Building Bazley's bound for ¹A₁, ³T₂ and ¹T₂ in two electrons on five charges 3/4 (centred tetrahedron, R = 2.5 bohr)

Two electrons move in the continuum around fixed point charges: X(2), X(3), X(4) and X(5) form a regular tetrahedron, at a distance R from X(1) at its centre, where R = 2.5. In atomic units Ĥ = h₁ + h₂ + 1/r₁₂, with h = −∇²/2 − (3/4)/r_X(1) − (3/4)/r_X(2) − (3/4)/r_X(3) − (3/4)/r_X(4) − (3/4)/r_X(5). Energies omit the Coulomb energy among the centres, 4·(9/16)/2.5 + 6·(9/16)/4.082 ≈ 1.727. The point group is Td, with X(1) at (0, 0, 0) and X(2) at (1.44, 1.44, 1.44) and the others placed by symmetry. In each of the sectors ¹A₁ (totally symmetric), ³T₂ (transforming like z) and ¹T₂, the levels are E₀ ≤ E₁ ≤ …, with each multiplet counted once. Which configurations carry the lower bound on E₀?

Bounds are rounded outwards (lower ones down, upper ones up). Gaps and percentages come from the printed numbers.

The states of h below −0.359 are counted by the eigenvalues above 1 of its Birman–Schwinger kernel. Expanding that in 1425 Sturmians, with a bound on the rest, shows that eigenvalue number 27 is at most 0.956, so there are only 26: 4×a₁ + 5×t₂ + 2×e + t₁. Gaussian orbitals |i⟩ approximate those, and 2×t₂ + 2×a₁ + e more, marked °, allow for correlation. Bounds on their residuals prove h ≥ Σ eᵢ|i⟩⟨i| − 0.359(1 − P), where P projects on all 36. These are the main ones used below, with their radius about the centre of charge, their mean inverse distance from each kind of centre (which shows where they sit) and their e:

orbital | √⟨r²⟩ | ⟨1/r_X(1)⟩ | ⟨1/r_X(2)⟩ | e
1a₁ | 1.84 | 0.85 | 0.41 | −1.4602
1t₂ | 2.78 | 0.43 | 0.42 | −1.0618
2a₁ | 3.34 | 0.59 | 0.35 | −0.8357
2t₂ | 3.55 | 0.34 | 0.32 | −0.7009
1e | 3.9 | 0.30 | 0.28 | −0.6368
3t₂ | 5.3 | 0.26 | 0.23 | −0.5363
3a₁ | 5.2 | 0.26 | 0.27 | −0.5121
4a₁ | 5.9 | 0.26 | 0.21 | −0.4389
6t₂° | 4.2 | 0.49 | 0.32 | −0.2931

Without repulsion a configuration has its bare energy, the sum of its e. A state with an electron outside P is only known to lie above −1.4602 − 0.359 = −1.8192, a ceiling on every bound from these orbitals. Bazley's projection restores part of the repulsion: by Cauchy–Schwarz, 1/r₁₂ is at least the operator that is (Q r₁₂ Q)⁻¹ on a set Q of configurations and 0 elsewhere, so that replacement lowers every level. A bound is set either by an eigenvalue of the matrix inside Q or by something left outside. Q starts from the lowest configuration. Each later step adds the lowest one outside if that holds the bound down, and otherwise the one that gains most at that step. The first few give a certificate: with their bare energies D on a diagonal and a rounded matrix M ≥ Q r₁₂ Q, completing squares in D + M⁻¹ − x leaves as many negative ones as there are eigenvalues below x. That is done with the exact M⁻¹ and shown rounded, without terms under 0.0005, and rounding M and x can leave it a little below the table's row for the same configurations. The conclusions use each table's last row, and not these short certificates.

¹A₁ has 6·7/2 (a₁⊗a₁) + 7·8/2 (t₂⊗t₂) + 3·4/2 (e⊗e) + 1·2/2 (t₁⊗t₁) = 56 configurations. From above, 64 correlated Gaussians give −2.4530, which leaves 0.4674 to recover from bare (1a₁)².

added to Q | its bare energy | bound set by | E₀ ≥ | recovered
(1a₁)² | −1.4602 − 1.4602 = −2.9204 | Q's matrix | −2.4990 | 90.2%
1a₁ 2a₁ | −1.4602 − 0.8357 = −2.2959 | Q's matrix | −2.4861 | 92.9%
(1t₂)² | −1.0618 − 1.0618 = −2.1236 | Q's matrix | −2.4775 | 94.8%
1t₂ 3t₂ | −1.0618 − 0.5363 = −1.5981 | Q's matrix | −2.4753 | 95.2%
1t₂ 6t₂° | −1.0618 − 0.2931 = −1.3549 | Q's matrix | −2.4725 | 95.8%
1t₂ 2t₂ | −1.0618 − 0.7009 = −1.7627 | Q's matrix | −2.4716 | 96.0%
1a₁ 4a₁ | −1.4602 − 0.4389 = −1.8991 | Q's matrix | −2.4708 | 96.2%
all 56 |  | Q's matrix | −2.4624 | 98.0%

For the first three, with x = −2.48:

rows of M | rows of M⁻¹, to four decimals | diagonal of D + M⁻¹ − x
2.38  −0.78  0.59 | 0.4669  0.0927  −0.0661 | 0.0265
−0.78  3.38  −0.77 | 0.0927  0.3321  0.0650 | 0.5162
0.59  −0.77  3.09 | −0.0661  0.0650  0.3524 | 0.7088

The quadratic form is about 0.709(v₃ − 0.093v₁ + 0.092v₂)² + 0.510(v₂ + 0.194v₁)² + 0.0013v₁². Outside Q nothing is below 1a₁ 3a₁ at −1.9723, so E₀ ≥ −2.48, against the table's −2.4775.

³T₂ has 6·7 (a₁⊗t₂) + 7·6/2 (t₂⊗t₂) + 7·3 (t₂⊗e) + 7·1 (t₂⊗t₁) + 3·1 (e⊗t₁) = 94 configurations. From above, 128 correlated Gaussians give −2.2096, which leaves 0.3124 to recover from bare 1a₁ 1t₂.

added to Q | its bare energy | bound set by | E₀ ≥ | recovered
1a₁ 1t₂ | −1.4602 − 1.0618 = −2.5220 | Q's matrix | −2.2315 | 93.0%
1t₂ 2a₁ | −1.0618 − 0.8357 = −1.8975 | Q's matrix | −2.2255 | 94.9%
1a₁ 3t₂ | −1.4602 − 0.5363 = −1.9965 | Q's matrix | −2.2229 | 95.7%
1t₂ 2t₂ | −1.0618 − 0.7009 = −1.7627 | Q's matrix | −2.2208 | 96.4%
1a₁ 6t₂° | −1.4602 − 0.2931 = −1.7533 | Q's matrix | −2.2191 | 97.0%
1t₂ 1e | −1.0618 − 0.6368 = −1.6986 | Q's matrix | −2.2182 | 97.2%
2a₁ 3t₂ | −0.8357 − 0.5363 = −1.3720 | Q's matrix | −2.2175 | 97.5%
all 94 |  | Q's matrix | −2.2124 | 99.1%

For the first three, with x = −2.225:

rows of M | rows of M⁻¹, to four decimals | diagonal of D + M⁻¹ − x
3.45  −0.72  −0.55 | 0.3049  0.0491  0.0298 | 0.0079
−0.72  4.34  0.21 | 0.0491  0.2388  −0.0044 | 0.5663
−0.55  0.21  5.28 | 0.0298  −0.0044  0.1927 | 0.4212

The quadratic form is about 0.566(v₂ + 0.087v₁ − 0.008v₃)² + 0.421(v₃ + 0.072v₁)² + 0.0014v₁². Outside Q nothing is below 1a₁ 2t₂ at −2.1611, so E₀ ≥ −2.225, against the table's −2.2229.

¹T₂ has 6·7 (a₁⊗t₂) + 7·8/2 (t₂⊗t₂) + 7·3 (t₂⊗e) + 7·1 (t₂⊗t₁) + 3·1 (e⊗t₁) + 1·2/2 (t₁⊗t₁) = 102 configurations. From above, 128 correlated Gaussians give −2.1303, which leaves 0.3917 to recover from bare 1a₁ 1t₂.

added to Q | its bare energy | bound set by | E₀ ≥ | recovered
1a₁ 1t₂ | −1.4602 − 1.0618 = −2.5220 | 1a₁ 2t₂ | −2.1611 | 92.1%
1a₁ 2t₂ | −1.4602 − 0.7009 = −2.1611 | Q's matrix | −2.1600 | 92.4%
1a₁ 3t₂ | −1.4602 − 0.5363 = −1.9965 | Q's matrix | −2.1545 | 93.8%
1a₁ 6t₂° | −1.4602 − 0.2931 = −1.7533 | Q's matrix | −2.1492 | 95.2%
1t₂ 2t₂ | −1.0618 − 0.7009 = −1.7627 | Q's matrix | −2.1467 | 95.8%
1t₂ 1e | −1.0618 − 0.6368 = −1.6986 | Q's matrix | −2.1450 | 96.2%
(1t₂)² | −1.0618 − 1.0618 = −2.1236 | Q's matrix | −2.1441 | 96.5%
all 102 |  | Q's matrix | −2.1380 | 98.0%

For the first three, with x = −2.157:

rows of M | rows of M⁻¹, to four decimals | diagonal of D + M⁻¹ − x
2.77  −0.16  −0.69 | 0.3747  0.0195  0.0503 | 0.0097
−0.16  3.70  −0.24 | 0.0195  0.2721  0.0151 | 0.2680
−0.69  −0.24  5.23 | 0.0503  0.0151  0.1985 | 0.3590

The quadratic form is about 0.359(v₃ + 0.140v₁ + 0.042v₂)² + 0.267(v₂ + 0.065v₁)² + 0.0015v₁². Outside Q nothing is below (1t₂)² at −2.1236, so E₀ ≥ −2.157, against the table's −2.1545.

Taking out of the full Q every configuration with an orbital of one symmetry lowers the bounds by:

orbitals | ¹A₁ | ³T₂ | ¹T₂
a₁ | 0.4580 (to bare (1a₁)²) | 0.3096 (to bare 1a₁ 1t₂) | 0.3840 (to bare 1a₁ 1t₂)
t₂ | 0.0180 | 0.3096 (to bare 1a₁ 1t₂) | 0.3840 (to bare 1a₁ 1t₂)
e | 0.0007 | 0.0018 | 0.0039
t₁ | under 0.0001 | 0.0001 | 0.0002

The full bounds took 24 s. In the vector that attains each (uncertified), the slack comes from the projected repulsion and from replacing h by e. Those two parts reach from the unrounded bound up to that vector's own true energy, and so need not add up to the gap to the Gaussians' upper bound. That gap is also given relative to the ionization energy (the ion's ground energy, from a separate trial function, less this level's upper bound: −1.460 + 2.453 = 0.993 for ¹A₁, −1.460 + 2.209 = 0.749 for ³T₂, −1.460 + 2.130 = 0.670 for ¹T₂).

sector | leading weights | true − projected repulsion | ⟨h₁ + h₂⟩ − bare | gap
¹A₁ | (1a₁)² 0.922, 1a₁ 2a₁ 0.055, (1t₂)² 0.017 | 0.4152 − 0.4032 = 0.0120 | 0.0007 | 0.0094 (0.95%)
³T₂ | 1a₁ 1t₂ 0.975, 1t₂ 2a₁ 0.010, 1a₁ 3t₂ 0.0080 | 0.2961 − 0.2936 = 0.0025 | 0.0008 | 0.0028 (0.37%)
¹T₂ | 1a₁ 1t₂ 0.909, (1t₂)² 0.040, 1a₁ 3t₂ 0.029 | 0.3478 − 0.3386 = 0.0092 | 0.0016 | 0.0077 (1.1%)